Exact dimer ground states of a spin-(½, ½, 3/2) chain with one dimer and a lone spin per cell

Each cell n ∈ ℤ has spins aₙ, bₙ and cₙ of lengths ½, ½ and 3/2 (ħ = 1), in that order. With Tₙ = aₙ + bₙ,

H = D + λV, D = Σₙ 0.5 Tₙ², V = Σₙ [aₙ·Tₙ₊₁ + cₙ·Tₙ₊₁ + 2 cₙ·Tₙ + bₙ₊₁·Tₙ].

Singlets on these dimers have energy 0. Bracket the range −λ₋ ≤ λ ≤ λ₊ in which no state is lower.

Bounds are rounded outwards (lower ones down, upper ones up), but values after ≈ are rounded to the nearest. Percentages come from the printed bounds.

If C is a spin, or a sum of spins, outside a dimer of total spin T, and has length at most ℓ, then −r T²/2 ≤ C·T ≤ ℓ T²/2, with r = 1 for ℓ = ½ and ℓ + 1 otherwise, the triplet being the worst case. H ≥ 0 as long as each dimer's term in D pays for its terms in λV.

For λ > 0, the terms of V, grouped by dimer, obey (aₙ₋₁ + cₙ₋₁ + cₙ + bₙ₊₁)·Tₙ + cₙ·Tₙ ≥ −(5 + 5/2) Tₙ²/2, so λ₊ ≥ 2/15. H is also the sum of the translates of

0.12 T₁² + 0.38 T₂² + λ[a₁·T₂ + c₁·T₂ + 0.52 c₁·T₁ + 1.48 c₂·T₂ + b₂·T₁],

which on a₁…c₂ first turns negative at |λ| = 0.1979 for total spin 0, 0.1572 for 1, 0.1409 for 2 and 0.1811 for 3 (and no sooner for any other), so λ₊ ≥ 0.14.

Any state with ⟨λV⟩ < 0 wins once |λ| > ⟨D⟩/|⟨V⟩|. Trial states that gained little or nothing are left out. As a product state that repeats every two cells, couple a₁ with b₁ to a singlet, so that ⟨a₁·b₁⟩ = −3/4; couple c₁ with a₂ to total spin 1, pointing up, so that ⟨c₁·a₂⟩ = −5/4, ⟨cᶻ₁⟩ = 5/4 and ⟨aᶻ₂⟩ = −1/4; likewise c₂ with b₂, pointing up. Per cell this has ⟨D⟩ = 13/32 and ⟨V⟩ = −75/32, so λ₊ ≤ 13/75 ≈ 0.1733. The best state of a finite run, with singlets and unpolarized lone spins elsewhere, gives λ₊ ≤ 0.1624 on c₁…c₂ (total spin 2), 0.1601 on a₁…c₂ (2), 0.1578 on c₁…c₃ (5/2) and 0.1563 on a₁…c₃ (5/2). Matrix-product states of bond dimension χ give λ₊ ≤ 0.2700/1.7400 ≤ 0.1552 (χ = 8) and 0.2447/1.5811 ≤ 0.1548 (χ = 16). Sharing each term among its copies in a cluster, equally or optimally, gives these lower bounds on λ₊:

best cluster tried of each length | equal shares | optimized | short of 0.1548 by | time
a₁…b₂ | 0.098 | 0.123 | 21% | 0.02 s
a₁…c₂ | 0.120 | 0.140 | 9.6% | 0.03 s
c₁…c₃ | 0.1458 | 0.1458 | 5.8% | 0.05 s
b₁…c₃ | 0.1458 | 0.1458 | 5.8% | 0.1 s
a₁…c₃ | 0.133 | 0.1488 | 3.9% | 0.7 s
a₁…a₄ | 0.133 | 0.1488 | 3.9% | 6 s

So 0.1488 ≤ λ₊ ≤ 0.1548. The lower bound comes from the row a₁…c₃, and the upper from the state with χ = 16, by separate certificates that are not printed.

For λ < 0, the terms of −V, grouped by dimer, obey −(aₙ₋₁ + cₙ₋₁ + cₙ + bₙ₊₁)·Tₙ − cₙ·Tₙ ≥ −(4 + 3/2) Tₙ²/2, so λ₋ ≥ 2/11.

As a product state that repeats every cell, point a₁, b₁, c₁ up. Per cell this has ⟨D⟩ = 1 and ⟨V⟩ = 11/2, so λ₋ ≤ 2/11 ≈ 0.1818. So λ₋ = 2/11 exactly.